Gap between bands −2 and −1 in the continuum model of graphene twisted by 1.25°, with a sublattice mass

Write wave vectors in the basis of two unit moiré reciprocal vectors, the second 60° anticlockwise of the first, so that G has integer entries and K = (1/3, 1/3). In one valley and in meV, layer 1 has 375 σ·p + 30 σz with p = k + G + K, and layer 2 has 375 σ·p + 15 σz with p = k + G − K. Tunnelling from 2 to 1 is T = Σ (90 + 110 σ·n) exp(iq·r), over q = (−1/3, −1/3), (2/3, −1/3), (−1/3, 2/3), where n is q's direction turned anticlockwise by 90°. Number the bands in order as …, −1, 1, …, continuing from the bare cones. Bound Δ = min E₋₁(k) − max E₋₂(k).

Bounds, including those on ‖W‖ and |k| below, are rounded outwards (lower ones down, upper ones up). Percentages and bounds on Δ come from the printed numbers.

T is 90 times one sum of three phases on its diagonal, and 110 times two others off it, and the three sums' squared sizes add up to 9. So W, which is all of H but the kinetic term, has ‖W‖ ≤ 3√(90² + 110²) + 30 ≤ 457.

H has no lowest level, so a truncated matrix A gives no bound by itself. In the window |E| < 150, and for |k| ≤ 0.578, an omitted wave keeps a margin d = 375(|G ± K| − 0.578) − 457 − 150. If every d is positive, the omitted block of H − E has an inverse between ±1/d, even while W is being switched on. So by the Schur complement, with N states kept, bands −2 and −1 lie between levels N/2 − 1 and N/2 of A − R and the same levels of A + R, where R = Σ W|p⟩⟨p|W/d over the omitted states. A bound counts only if it falls inside the window. Where a coarse search puts the edges:

states | least d | E₋₂ at Γ, in A | certified | E₋₁ at Γ, in A | certified
24 | 375(√(7/3) − 0.578) − 607 ≈ −251 | −48.86 | no bound | −27.35 | no bound
48 | 375(√(13/3) − 0.578) − 607 ≈ −43 | −47.14 | no bound | −25.88 | no bound
108 | 375(√(25/3) − 0.578) − 607 ≈ 259 | −47.054 | [−47.074, −47.034] | −25.853 | [−25.874, −25.833]
168 | 375(√(37/3) − 0.578) − 607 ≈ 493 | −47.054 | [−47.054, −47.053] | −25.853 | [−25.854, −25.853]

In A, E₋₂ is too low with 24 or 48 states, and E₋₁ is too low with 24 or 48 states. Threefold rotations leave 1/3 of the zone, a polygon with corners Γ = (0, 0), M′ = (1/2, −1/2), M = (0, 1/2), K′ = (2/3, −1/3) and K = (1/3, 1/3).

k | bare cones | E₋₂ | E₋₁
Γ | −217, −217 | [−47.1, −47.0] | [−25.9, −25.8]
M′ | −108, −108 | [−124.0, −123.9] | [−9.8, −9.7]
K | −217, 0 | [−122.9, −122.8] | [−7.0, −6.9]
K′ | −217, 0 | [−122.1, −122.0] | [−9.3, −9.2]

A is affine in k. On a triangle, the top Ritz value of A + R in the centre's states up to band −2 is convex, and so greatest at a corner. Six triangles give E₋₂ ≤ −12.8:

corners | top Ritz value there
Γ, M, (1/6, 1/6) | −20.0, −118.7, −82.7
Γ, (1/3, −1/6), K | −12.8, −53.1, −104.9
Γ, M′, (1/3, −1/6) | −19.8, −118.7, −82.1
(1/6, 1/6), M, K | −85.8, −118.1, −114.7
(1/3, −1/6), M′, K′ | −85.3, −118.0, −113.8
(1/3, −1/6), K′, K | −72.2, −104.2, −86.7

For E₋₁, add to A − R a large multiple of the projector on the centre's states up to band −2. By its rank, the least eigenvalue is still at most the level that bounds E₋₁. That is concave, and so least at a corner. Six triangles give E₋₁ ≥ −42.7:

corners | least eigenvalue there
Γ, M, (1/6, 1/6) | −42.7, −21.3, −12.5
Γ, (1/3, −1/6), K | −40.8, −34.6, −31.3
Γ, M′, (1/3, −1/6) | −42.6, −21.5, −13.9
(1/6, 1/6), M, K | −14.1, −16.3, −14.0
(1/3, −1/6), M′, K′ | −15.4, −16.7, −16.4
(1/3, −1/6), K′, K | −21.7, −26.2, −41.1

Conversely, E₋₂ ≥ −46.639 at (3/64, 0), found by the bisection below, and E₋₁ ≤ −25.853 at Γ, so Δ ≤ 20.786. The slack is the distance to that, as a share of its size. Now bisect the worst cell repeatedly, each half keeping its parent's bound if that is better.

triangles | max E₋₂ ≤ | min E₋₁ ≥ | Δ ≥ | slack | time
6 + 6 | −12.8 | −42.7 | −29.9 | 244% | 0.6 s
24 + 24 | −44.3 | −29.7 | 14.6 | 30% | 2.6 s
100 + 100 | −46.603 | −25.854 | 20.749 | 0.18% | 11 s

So 20.749 ≤ Δ ≤ 20.786 meV. Discarding the cells whose bounds rule them out puts the maximum within 0.033 of (3/64, 0) and the minimum within 0.0023 of Γ, up to symmetry, so the gap is indirect.